Proving the ground-state spin of a tetrahedron of two-orbital ions with nine electrons as Hund's coupling varies

The cluster has eight orbitals and nine electrons, with model parameters in eV:
- ions A, B, C and D: orbitals a and b at ε = 0, with a raised by 0.3; U = 2.5, J = 0.5
Each atom has Σ εᵢnᵢ + U Σ nᵢ↑nᵢ↓, plus Kanamori's (U − 5J/2)nᵢnⱼ − 2J Sᵢ·Sⱼ + J(c†ᵢ↑c†ᵢ↓cⱼ↓cⱼ↑ + h.c.) for each pair of its orbitals. The hopping −t Σσ (c†ᵢσ cⱼσ + h.c.) has t = 0.8 for A(a)–B(a), B(a)–C(a), C(a)–D(a), A(a)–D(a), A(a)–C(a) and B(a)–D(a); t = 0.4 for A(b)–B(b), B(b)–C(b), C(b)–D(b), A(b)–D(b), A(b)–C(b) and B(b)–D(b).

Let H(λ) be this Hamiltonian with J multiplied by λ. E(S) is the finite model's lowest energy with nine electrons and total spin S. Which spin is lowest at each point of 0.2 ≤ λ ≤ 0.8?

Lower bounds are rounded down, intervals where the spin is proved are rounded inwards, and those that contain a crossing outwards. Percentages come from the printed intervals.

Values on a grid prove nothing in between, but each E is a minimum of functions linear in λ, and so is concave. It therefore lies above the chord through any two lower bounds, between their points, and below the straight line ⟨H(λ)⟩ of any one trial state, whose slope is that state's energy of the J terms per unit λ. The lower bounds below come from verified Cholesky factorizations (the numbers of multiplets are 2352 for S = 1/2 and 1344 for S = 3/2; 13 s in all), and the lines from the lowest state at each point, rounded upwards.

λ | E(1/2) ≥ | line above E(1/2) | E(3/2) ≥ | line above E(3/2) | other spins ≥
0.2 | 10.7934 | 11.5942 − 4.0036λ | 11.0748 | 12.095 − 5.1005λ | 11.5731
0.465 | 9.7019 | 11.6686 − 4.2291λ | 9.7010 | 12.1496 − 5.2654λ | 9.9054
0.5 | 9.5534 | 11.6821 − 4.2571λ | 9.5164 | 12.1598 − 5.2865λ | 9.6831
0.61 | 9.0791 | 11.8429 − 4.5305λ | 8.9312 | 12.1969 − 5.3533λ | 8.9817
0.8 | 7.8626 | 13.0815 − 6.5235λ | 7.7049 | 12.9134 − 6.5104λ | 7.7604

The lines above E(3/2) from λ = 0.61 and 0.8 meet at λ ≈ 0.61922, at a height of 8.8820. The nearest rival chord, under the other spins, is at 8.9224 there and clears both ends too, so S = 3/2 on that whole interval. Between λ = 0.2 and 0.465, the chord under E(3/2) minus the line 11.5942 − 4.0036λ above E(1/2) goes from 0.28132 to −0.031526, which gives S = 1/2 from 0.2 up to 0.438. The points were chosen one at a time, each near the middle of a long stretch that was still open. Using every interval's chords and the lines from its two ends, they decide this much:

point added | proved | share of the range left open
0.2 and 0.8 | S = 1/2 on (0.2, 0.374); S = 3/2 on (0.704, 0.8) | 55%
0.5 | S = 1/2 on (0.2, 0.46); S = 3/2 on (0.469, 0.605) and (0.62, 0.8) | 4.0%
0.61 | S = 1/2 on (0.2, 0.46); S = 3/2 on (0.469, 0.8) | 1.5%
0.465 | S = 1/2 on (0.2, 0.46388); S = 3/2 on (0.46438, 0.8) | 0.083%

The doublet and the quartet cross somewhere in 0.46388 ≤ λ ≤ 0.46438. At λ = 0.465 their lines' slopes are −4.2291 and −5.2654, so raising λ favours the quartet.